Frustrating spins 1 on a butterfly with four outer sites

All 8 sites have spin s = 1. H = Σ J Sᵢ·Sⱼ over 13 bonds:
J = 2 on 1–3, 1–4, 1–5, 1–6, 2–3, 2–4, 2–7, 2–8
J = −1 on 3–5, 4–8
J = x on 1–2, 3–7, 4–6
As x rises from 0, bound the first point x* at which the ground state's total spin changes.

Bounds are rounded outwards (lower ones down, upper ones up), and the intercepts and slopes of the states' lines are rounded up. Percentages come from the printed bounds.

Write H = A + xB. For x ≤ 0, Lieb–Mattis applies to the sublattices {1,2} and {3…8}, of spins 2×1 = 2 and 6×1 = 6, so S = 4. Let E be the lowest energy with S = 4, and F that of the other 8 sectors. Certified diagonalization (<0.1 s) gives, at x = 0:
S | multiplets | energy ≥ | slope ⟨B⟩ ≤
0 | 91 | −15.505 | −1.866
1 | 232 | −17.276 | −0.658
2 | 280 | −18.907 | 0.399
3 | 238 | −20.384 | 1.540
4 | 154 | −21.733 | 2.757
5 | 76 | −14.828 | 2.842
6 | 28 | −6.670 | 2.844
7 | 7 | 2.944 | 2.933
The one sector left out has energy ≥ 13.999.

Split B into solvable pieces:
  S₁·S₂ ≥ −1×(1 + 1) = −2
  S₃·S₇ ≥ −1×(1 + 1) = −2; likewise S₄·S₆
So B ≥ −2 − 2×2 = −6. By Weyl, F ≥ −20.384 − 6x while E's state at x = 0 gives E ≤ −21.732 + 2.757x, so x* ≥ 1.348/8.757 ≥ 0.153.

E and F are concave, so they lie above their chords and below their states' lines ⟨A⟩ + x⟨B⟩. The spin holds while one of E's lines is under F's chords, and has changed once one of F's lines is under E's chords. A coarse scan first finds the spin changed at x = 1, so start there.
x = 1: E ≥ −19.074 with line −21.591 + 2.519x, and F ≥ −19.251 (S = 3) with line −19.923 + 0.673x.
  −21.591 + 2.519x minus F's chord is −1.207 at 0 and 0.179 at 1, so x* ≥ 1×1.207/1.386 ≥ 0.870.
  −19.923 + 0.673x minus E's chord is 1.81 at 0 and −0.176 at 1, so x* ≤ 1×1.81/1.986 ≤ 0.912.
x = 0.9: E ≥ −19.327 with line −21.628 + 2.558x, and F ≥ −19.323 (S = 3) with line −20.023 + 0.779x.
  [0, 0.9] is safe: at worst, at 0.9, −19.325 < −19.323.
  −21.628 + 2.558x minus F's chord is −0.0028 at 0.9 and 0.181 at 1, so x* ≥ 0.9 + 0.1×0.0028/0.1838 ≥ 0.9015.
  −20.023 + 0.779x minus E's chord is 0.0051 at 0.9 and −0.17 at 1, so x* ≤ 0.9 + 0.1×0.0051/0.1751 ≤ 0.9030.

So 0.9015 ≤ x* ≤ 0.9030. The width is 0.17% of the lower end, and Weyl's bound reached 17% of that end. To first order in x, S = 3 would cross at (−20.384 + 21.733)/(2.757 − 1.54) ≈ 1.11. Classical spins start to cant near 0.854. Further diagonalization finds a ground state with S = 3 at x = 0.905 and 1; S = 1 at x = 1.5; S = 0 at x = 2, 3, 5 and 10.